Certified bond orders and spin correlations of a C₁₂H₁₀ hydrocarbon with two squares in the Pariser–Parr–Pople model

The molecule is C₁₂H₁₀, with the SMILES C=CC=C1C2=C(C=C2)C1=CC=C. Its 12 carbons, numbered in that order, have one π orbital each, and the 13 bonds are 1–2–…–8, 9–10–11–12, 4–9, 5–8 and 6–9. The Hamiltonian is H = −t Σ hᵢⱼ + U Σ nᵢ↑nᵢ↓ + Σ Vᵢⱼ(nᵢ − 1)(nⱼ − 1), where hᵢⱼ = Σσ (c†ᵢσ cⱼσ + h.c.) hops along a bond. Here t = 2.4 eV and U = 11.26 eV. The geometry is idealized as flat, with bonds of 1.4 Å, regular rings, radial bonds from the rings and 120° angles in the chains; 1–2–3–4, 2–3–4–9, 4–9–10–11 and 9–10–11–12 are trans. The last sum has each pair of atoms once. At r Å apart, Vᵢⱼ is Ohno's form U/√(1 + (Ur/14.4)²) rounded to 0.01 eV, which at the shortest distances gives 7.59 eV at 1.40 Å, 6.11 eV at 1.98 Å and 5.25 eV at 2.425 Å.

Consider the lowest state of this finite lattice model with 12 π electrons and total spin S = Sᶻ = 0, or the equal mixture if there are several. We bound its expectation values of 12 local operators X, such as h₁₂, n₁↑n₁↓ and S₁·S₂. A bond's order is ⟨hᵢⱼ⟩/2.

Bounds are rounded outwards (lower ones down, upper ones up, after a tiny safety margin that can shift even round values). Ratios and percentages come from the printed numbers.

The Hückel levels are ±6.148, ±3.883, ±3.748, ±2.400, ±1.483 and 0 (twice) eV, so 12 free electrons leave an open shell, with two in the two orbitals at 0 eV. A Lanczos vector of spin 0 over 853,776 determinants shows that the lowest singlet has ⟨H⟩ ≤ −25.2544 eV, against −23.7784 eV for the best determinant found, a correlation energy of 1.4760 eV. So that singlet's ⟨X⟩ lies between the least and greatest values over all moments that obey its ceiling on ⟨H⟩, make ⟨A†B⟩ a positive semidefinite matrix, and have ⟨A†Z⟩ = 0 for Z = Σnᵢ − 12 and the total Sᶻ and S⁺. They are also invariant under spin rotations, particle–hole conjugation and the symmetry (1↔12, 2↔11, 3↔10, 4↔9, 5↔6, 7↔8). A and B run over 1, cᵢσ, nᵢ, nᵢ↑nᵢ↓, cᵢ↑cᵢ↓ and the spins Sᵢ and the families below, together with adjoints, spin-rotated images and i ↔ j.

level | added | moments | ⟨H⟩ ≥ | room under the ceiling | room/correlation energy | seconds for all X
1 | nᵢ↓cᵢ↑ on the 12 atoms | 222 | −30.6845 | 5.4301 | 368% | 1.8
2 | c†ᵢσ cⱼσ′ and cᵢσ cⱼσ′ on the 13 bonds | 506 | −27.8604 | 2.6060 | 177% | 6.4
3 | Sᶻᵢcⱼ↑ + S⁻ᵢcⱼ↓ on the 13 bonds; nᵢcⱼ↑ on the 13 bonds; c†ⱼ↓cᵢ↑cᵢ↓ on the 13 bonds | 1451 | −26.3058 | 1.0514 | 71% | 53
4 | stationarity conditions, ⟨[H, A†B]⟩ = 0, true of any eigenstate, for A and B of the form cᵢ↑ or nᵢ↓cᵢ↑ | 1517 | −26.3057 | 1.0513 | 71% | 64

Each end of each interval on ⟨X⟩ has its own verified certificate.

X | level 1 | level 2 | level 3 | level 4 | symmetry-averaged trial state
h₁₂ | [−0.17, 2.01] | [0.41, 2.00] | [0.808, 1.930] | [0.808, 1.930] | 1.579
h₂₃ | [−0.40, 1.98] | [0.01, 1.84] | [0.340, 1.624] | [0.340, 1.624] | 0.960
h₃₄ | [−0.42, 1.99] | [0.21, 1.87] | [0.548, 1.714] | [0.548, 1.714] | 1.220
h₄₅ | [−0.45, 1.98] | [0.11, 1.75] | [0.394, 1.554] | [0.394, 1.554] | 0.987
h₄₉ | [−1.19, 1.99] | [−0.55, 1.76] | [−0.054, 1.465] | [−0.054, 1.465] | 0.702
h₅₆ | [−1.57, 2.01] | [−0.93, 1.84] | [−0.537, 1.577] | [−0.537, 1.577] | 0.413
h₁₂ − h₅₆ | [−1.45, 3.32] | [−0.69, 2.60] | [−0.161, 2.172] | [−0.161, 2.172] | 1.166
n₁↑n₁↓ | [−0.01, 0.47] | [0.01, 0.35] | [0.040, 0.264] | [0.040, 0.264] | 0.142
n₄↑n₄↓ | [0.02, 0.47] | [0.05, 0.41] | [0.098, 0.320] | [0.098, 0.320] | 0.195
S₁·S₂ | [−0.73, 0.73] | [−0.66, 0.07] | [−0.569, −0.099] | [−0.569, −0.099] | −0.384
S₄·S₉ | [−0.72, 0.72] | [−0.59, 0.26] | [−0.380, 0.120] | [−0.380, 0.120] | −0.085
S₅·S₇ | [−0.73, 0.73] | [−0.49, 0.52] | [−0.336, 0.431] | [−0.336, 0.431] | 0.087

No level proves that bond 1–2 has a higher order than 5–6 or that the spins on atoms 5 and 7 are ferromagnetically correlated, as in the trial state. Subtracting level 4's intervals of h₁₂ and h₅₆ would give [−0.769, 2.467], 1.39 times as wide as bounding the difference itself. Stationarity narrows no interval at these digits.

A worse trial state raises the ceiling. At level 3 the interval for h₅₆ then grows like this:

ceiling raised by | room | interval | width/√room
0 | 1.0514 | [−0.537, 1.577] | 2.1
1 | 2.0514 | [−0.900, 1.859] | 1.9
3 | 4.0514 | [−1.345, 2.001] | 1.7
20 | 21.0514 | [−2.001, 2.001] | 0.87

From the first row to the third, the width goes as the room to the power 0.34.